A ferromagnet with one antiferromagnetic bond on a graph of six sites and eight bonds

For spins ½, Dᵢⱼ = 1/4 − Sᵢ·Sⱼ projects a pair on its singlet. Up to which K is the polarized state, of energy 0, a ground state?
  (a) H = D₁₂ + D₂₄ + D₃₅ + D₃₆ + D₄₅ + D₄₆ + D₅₆ − K·D₁₃
  (b) H = 4D₁₂ + 3D₁₃ + 3D₂₄ + 3D₃₅ + 3D₃₆ + 3D₄₆ + 3D₅₆ − K·D₄₅
  (c) H = 3D₁₂ + 3D₁₃ + 2D₃₅ + 2D₃₆ + 2D₄₅ + 2D₄₆ + 3D₅₆ − K·D₂₄

Bounds are rounded outwards (lower ones down, upper ones up).

(a) By the octopus inequality of Caputo, Liggett and Richthammer, a star of positive couplings obeys Σᵢ JᵢDₖᵢ ≥ Σ JᵢJⱼDᵢⱼ/ΣJ, summed over the pairs of its ends, just as a star of conductances equals a mesh. Remove sites 2, 4, 5 and 6 in turn:
  D₁₂ + D₂₄ ≥ (1/2)D₁₄
  (1/2)D₁₄ + D₄₅ + D₄₆ ≥ (1/5)D₁₅ + (1/5)D₁₆ + (2/5)D₅₆, making (7/5)D₅₆
  (1/5)D₁₅ + D₃₅ + (7/5)D₅₆ ≥ (1/13)D₁₃ + (7/65)D₁₆ + (7/13)D₃₆, making (4/13)D₁₆ and (20/13)D₃₆
  (4/13)D₁₆ + (20/13)D₃₆ ≥ (10/39)D₁₃, making (1/3)D₁₃
So H ≥ (1/3 − K)D₁₃, whatever the number of flipped spins.

One flipped spin with amplitudes cᵢ has 2⟨ψ|Dᵢⱼ|ψ⟩ = (cᵢ − cⱼ)². Take the network's voltages, in reverse order: c₁ = 6, c₃ = 0,
  c₆ = (5c₃ + c₁)/6 = 1
  c₅ = (5c₃ + 7c₆ + c₁)/13 = 1
  c₄ = (2c₅ + 2c₆ + c₁)/5 = 2
  c₂ = (c₁ + c₄)/2 = 4
Then 2⟨ψ|H|ψ⟩ = 2² + 2² + 1² + 1² + 1² + 1² − 6²K = 12 − 36K. The threshold is exactly K = 1/3 ≈ 0.3333.

Subtracting the mean of c leaves this unchanged, and makes the squared norm 58 − 14²/6 = 76/3. At K = 1, then, the ground-state energy is at least 1/3 − 1 = −2/3 ≥ −0.6667 and at most (12 − 36)/(2·(76/3)) = −9/19 ≤ −0.4736. Numerically (uncertified) it is −0.526.

(b) Remove sites 1, 2, 3 and 6 in turn:
  4D₁₂ + 3D₁₃ ≥ (12/7)D₂₃
  (12/7)D₂₃ + 3D₂₄ ≥ (12/11)D₃₄
  (12/11)D₃₄ + 3D₃₅ + 3D₃₆ ≥ (6/13)D₄₅ + (6/13)D₄₆ + (33/26)D₅₆, making (45/13)D₄₆ and (111/26)D₅₆
  (45/13)D₄₆ + (111/26)D₅₆ ≥ (1665/871)D₄₅, making (159/67)D₄₅
So H ≥ (159/67 − K)D₄₅.

The voltages are c₄ = 67, c₅ = 0,
  c₆ = (30c₄ + 37c₅)/67 = 30
  c₃ = (11c₅ + 11c₆ + 4c₄)/26 = 23
  c₂ = (7c₄ + 4c₃)/11 = 51
  c₁ = (4c₂ + 3c₃)/7 = 39
Then 2⟨ψ|H|ψ⟩ = 4·12² + 3·16² + 3·16² + 3·23² + 3·7² + 3·37² + 3·30² − 67²K = 10653 − 4489K. The threshold is exactly K = 159/67 ≈ 2.3731.

The squared norm becomes 10040 − 210²/6 = 2690. At K = 3, then, the ground-state energy is at least 159/67 − 3 = −42/67 ≥ −0.6269 and at most (10653 − 13467)/(2·2690) = −1407/2690 ≤ −0.5230. Numerically it is −0.537.

(c) Remove sites 1, 3, 5 and 6 in turn:
  3D₁₂ + 3D₁₃ ≥ (3/2)D₂₃
  (3/2)D₂₃ + 2D₃₅ + 2D₃₆ ≥ (6/11)D₂₅ + (6/11)D₂₆ + (8/11)D₅₆, making (41/11)D₅₆
  (6/11)D₂₅ + 2D₄₅ + (41/11)D₅₆ ≥ (4/23)D₂₄ + (82/253)D₂₆ + (82/69)D₄₆, making (20/23)D₂₆ and (220/69)D₄₆
  (20/23)D₂₆ + (220/69)D₄₆ ≥ (110/161)D₂₄, making (6/7)D₂₄
So H ≥ (6/7 − K)D₂₄.

The voltages are c₂ = 14, c₄ = 0,
  c₆ = (11c₄ + 3c₂)/14 = 3
  c₅ = (22c₄ + 41c₆ + 6c₂)/69 = 3
  c₃ = (4c₅ + 4c₆ + 3c₂)/11 = 6
  c₁ = (c₂ + c₃)/2 = 10
Then 2⟨ψ|H|ψ⟩ = 3·4² + 3·4² + 2·3² + 2·3² + 2·3² + 2·3² − 14²K = 168 − 196K. The threshold is exactly K = 6/7 ≈ 0.8571.

The squared norm becomes 350 − 36²/6 = 134. At K = 1, then, the ground-state energy is at least 6/7 − 1 = −1/7 ≥ −0.1429 and at most (168 − 196)/(2·134) = −7/67 ≤ −0.1044. Numerically it is −0.106.